Choosing moments to bound the energy of a C₁₀H₁₀ hydrocarbon with one pentagon in the Pariser–Parr–Pople model

The molecule is C₁₀H₁₀, with the SMILES C=CC=C1C=CC=C1C=C. Its 10 carbons, numbered in that order, have one π orbital each, and the 10 bonds are 1–2–…–10 and 4–8. The Hamiltonian is H = −t Σ hᵢⱼ + U Σ nᵢ↑nᵢ↓ + Σ Vᵢⱼ(nᵢ − 1)(nⱼ − 1), where hᵢⱼ = Σσ (c†ᵢσ cⱼσ + h.c.) hops along a bond. Here t = 2.4 eV and U = 11.13 eV. The geometry is idealized as flat, with bonds of 1.4 Å, regular rings, radial bonds from the rings and 120° angles in the chains; 1–2–3–4, 2–3–4–8 and 4–8–9–10 are trans. The last sum has each pair of atoms once. At r Å apart, Vᵢⱼ is the Mataga–Nishimoto form U/(1 + Ur/14.4) rounded to 0.01 eV, which at the shortest distances gives 5.35 eV at 1.40 Å, 4.05 eV at 2.265 Å and 3.87 eV at 2.425 Å.

E₀ is the lowest energy of this finite lattice model with 10 π electrons. Which of nine families of constraints raise a lower bound on it most?

Bounds are rounded outwards (lower ones down, upper ones up). Unless stated otherwise, gaps and percentages come from the printed numbers.

The Hückel levels are −5.463, −3.649, −3.023, −1.838, −1.050, 0.364, 2.192, 3.247, 4.153 and 5.069 eV, so 10 free electrons close a shell below a gap of 1.414 eV, at a total of −30.05 eV. With the interaction, the best determinant found, which breaks spin symmetry with |n↑ − n↓| up to 0.69, gives E₀ ≤ −15.461 eV, and a Lanczos vector of spin 0 over 63,504 determinants gives E₀ ≤ −17.804 eV. Their difference, 2.343 eV, serves as the correlation energy.

A ground state makes the matrix ⟨A†B⟩ positive semidefinite for A, B in any list of operators, and has ⟨A†(Σnᵢ − 10)⟩ = 0, so the least ⟨H⟩ under these conditions is a lower bound. The first list has 1, cᵢσ, nᵢ, nᵢ↑nᵢ↓, cᵢ↑cᵢ↓, the spins Sᵢ and their adjoints. Averaging over spin rotations leaves 335 unknown moments, and the bound is −29.578 eV. No state has the optimal moments found. They make atom 2 empty, single and double with probabilities p₀ = 0.000, p₁ = 1.000 and p₂ = 0.000, for which Cauchy–Schwarz limits √(⟨h₁₂⟩² + ⟨h₂₃⟩²) to √(8p₁)(√p₀ + √p₂) = 0.00, yet they have √(1.711² + 1.005²) = 1.98.

At atom 4 the equations of motion are
  [c₄↑, H] = −2.4c₃↑ − 2.4c₅↑ − 2.4c₈↑ + 11.13n₄↓c₄↑ + φc₄↑,
  [n₄↓c₄↑, H] = 11.13n₄↓c₄↑ + φn₄↓c₄↑ − 2.4(n₄↓c₃↑ − S⁻₄c₃↓ + c†₃↓c₄↑c₄↓) − 2.4(n₄↓c₅↑ − S⁻₄c₅↓ + c†₅↓c₄↑c₄↓) − 2.4(n₄↓c₈↑ − S⁻₄c₈↓ + c†₈↓c₄↑c₄↓),
where φ = 5.35(n₃ − 1) + 5.35(n₅ − 1) + 5.35(n₈ − 1) + 4.05(n₆ − 1) + … is the potential of the other atoms.
They suggest some of these nine candidates, each taken together with adjoints, spin-rotated images and i ↔ j:
- Hubbard operators: nᵢ↓cᵢ↑ on the 10 atoms
- hops: Σσ c†ᵢσ cⱼσ on the 10 bonds
- triplet pairs: cᵢ↑cⱼ↑ on the 10 bonds
- spin-dressed electrons: Sᶻᵢcⱼ↑ + S⁻ᵢcⱼ↓ on the 10 bonds
- charge-dressed electrons: nᵢcⱼ↑ on the 10 bonds
- exchange operators: Sᵢ·Sⱼ on the 10 bonds
- distant spin dressings: Sᶻᵢcₖ↑ + S⁻ᵢcₖ↓ on the 12 pairs i, k two bonds apart
- three-site density matrices: ρ ⪰ 0 on the 12 connected triples
- stationarity conditions: ⟨[H, A†B]⟩ = 0, true of any eigenstate, for A and B of the form cᵢ↑ or nᵢ↓cᵢ↑

Each round tries every candidate left. The table gives the share of the remaining gap that it closes, and the best is kept. A row ends when its family is kept, and too large means over 3500 moments. Nothing tried in round 6 reaches 2%, so we stop there. Figures for sets whose bounds aren't printed use unrounded values.

candidate | round 1 | round 2 | round 3 | round 4 | round 5 | round 6
Hubbard operators | 73%
hops | 48% | 19% | 27% | 36%
triplet pairs | 0% | 0% | 0% | 0% | 0% | 0%
spin-dressed electrons | 0% | 27% | 36%
charge-dressed electrons | 53% | 38% | 16% | 17% | 15% | too large
exchange operators | 0% | 0% | 0.2% | 0% | 1% | 1%
distant spin dressings | 0% | 17% | 20% | 15% | 21%
three-site density matrices | 69% | 39%
stationarity conditions | 0% | 0% | 0% | 0% | <0.1% | <0.1%

round | added | moments | largest block | seconds for the kept set | E₀ ≥ | gap/correlation energy
1 | Hubbard operators | 470 | 20 | 0.09 | −21.015 | 137%
2 | three-site density matrices | 1286 | 20 | 2.0 | −19.775 | 84%
3 | spin-dressed electrons | 1642 | 40 | 2.9 | −19.073 | 54%
4 | hops | 1820 | 40 | 3.2 | −18.611 | 34%
5 | distant spin dressings | 2704 | 64 | 6.1 | −18.443 | 27%

The spin-dressed electrons work together with the Hubbard operators: they raise the bound by under 0.001 eV in round 1, but by 0.852 eV in round 2. Once the Hubbard operators are in, the gain from three-site density matrices falls from 8.180 eV to 1.240 eV. Leaving one family out of the final set multiplies its gap by 1.41 (Hubbard operators), 1.89 (three-site density matrices), 1.69 (spin-dressed electrons), 1.69 (hops) and 1.26 (distant spin dressings).

Here are some uncertified moments of the optima found, beside the trial state's. Spin correlations are left out where the energy needn't fix them yet.

moment | round 1 | round 2 | round 5 | trial state
⟨n₁⟩ | 1.000 | 0.992 | 0.985 | 0.984
⟨n₂⟩ | 0.999 | 0.998 | 0.994 | 0.994
⟨n₃⟩ | 0.976 | 0.978 | 0.963 | 0.950
⟨n₄⟩ | 1.015 | 0.997 | 0.987 | 0.974
⟨n₅⟩ | 1.006 | 1.013 | 1.030 | 1.045
⟨n₆⟩ | 1.007 | 1.008 | 0.998 | 1.002
⟨n₇⟩ | 1.005 | 1.011 | 1.014 | 1.010
⟨n₁↑n₁↓⟩ | 0.087 | 0.107 | 0.105 | 0.109
⟨n₂↑n₂↓⟩ | 0.152 | 0.154 | 0.146 | 0.146
⟨n₃↑n₃↓⟩ | 0.119 | 0.122 | 0.128 | 0.126
⟨n₄↑n₄↓⟩ | 0.165 | 0.163 | 0.160 | 0.151
⟨n₅↑n₅↓⟩ | 0.129 | 0.135 | 0.159 | 0.172
⟨n₆↑n₆↓⟩ | 0.143 | 0.142 | 0.144 | 0.151
⟨n₇↑n₇↓⟩ | 0.133 | 0.138 | 0.150 | 0.154
⟨h₁₂⟩ | 1.395 | 1.442 | 1.461 | 1.540
⟨h₂₃⟩ | 1.135 | 1.015 | 0.931 | 0.824
⟨h₃₄⟩ | 1.105 | 1.231 | 1.273 | 1.374
⟨h₄₅⟩ | 1.025 | 0.976 | 0.888 | 0.741
⟨h₄₈⟩ | 0.863 | 0.828 | 0.742 | 0.629
⟨h₅₆⟩ | 1.205 | 1.229 | 1.309 | 1.455
⟨h₆₇⟩ | 1.175 | 1.081 | 0.944 | 0.806
⟨S₁·S₂⟩ | – | −0.414 | −0.430 | −0.466
⟨S₂·S₃⟩ | – | −0.207 | −0.187 | −0.140
⟨S₃·S₄⟩ | – | −0.334 | −0.321 | −0.358
⟨S₄·S₅⟩ | – | −0.254 | −0.158 | −0.097
⟨S₄·S₈⟩ | – | −0.159 | −0.088 | −0.057
⟨S₅·S₆⟩ | – | −0.335 | −0.356 | −0.397

With the multipliers checked in interval arithmetic, the families kept give −18.443 ≤ E₀ ≤ −17.804 eV. For the plain Hubbard model on the same graph, in units of t, here is the bracket with the first list and Hubbard operators, and the share of it that one more family closes.

model | Hubbard, U = 1t | Hubbard, U = 2t | Hubbard, U = 4t
E₀ ≤ | −10.181 | −8.256 | −5.609
E₀ ≥ | −10.370 | −8.811 | −6.642
hops | 0% | 0% | 0%
triplet pairs | 0% | 0% | 0%
spin-dressed electrons | 58% | 57% | 55%
charge-dressed electrons | 20% | 18% | 17%
exchange operators | 0% | 0% | 0%
distant spin dressings | 46% | 37% | 28%
three-site density matrices | 24% | 27% | 32%
stationarity conditions | 0.1% | <0.1% | 0%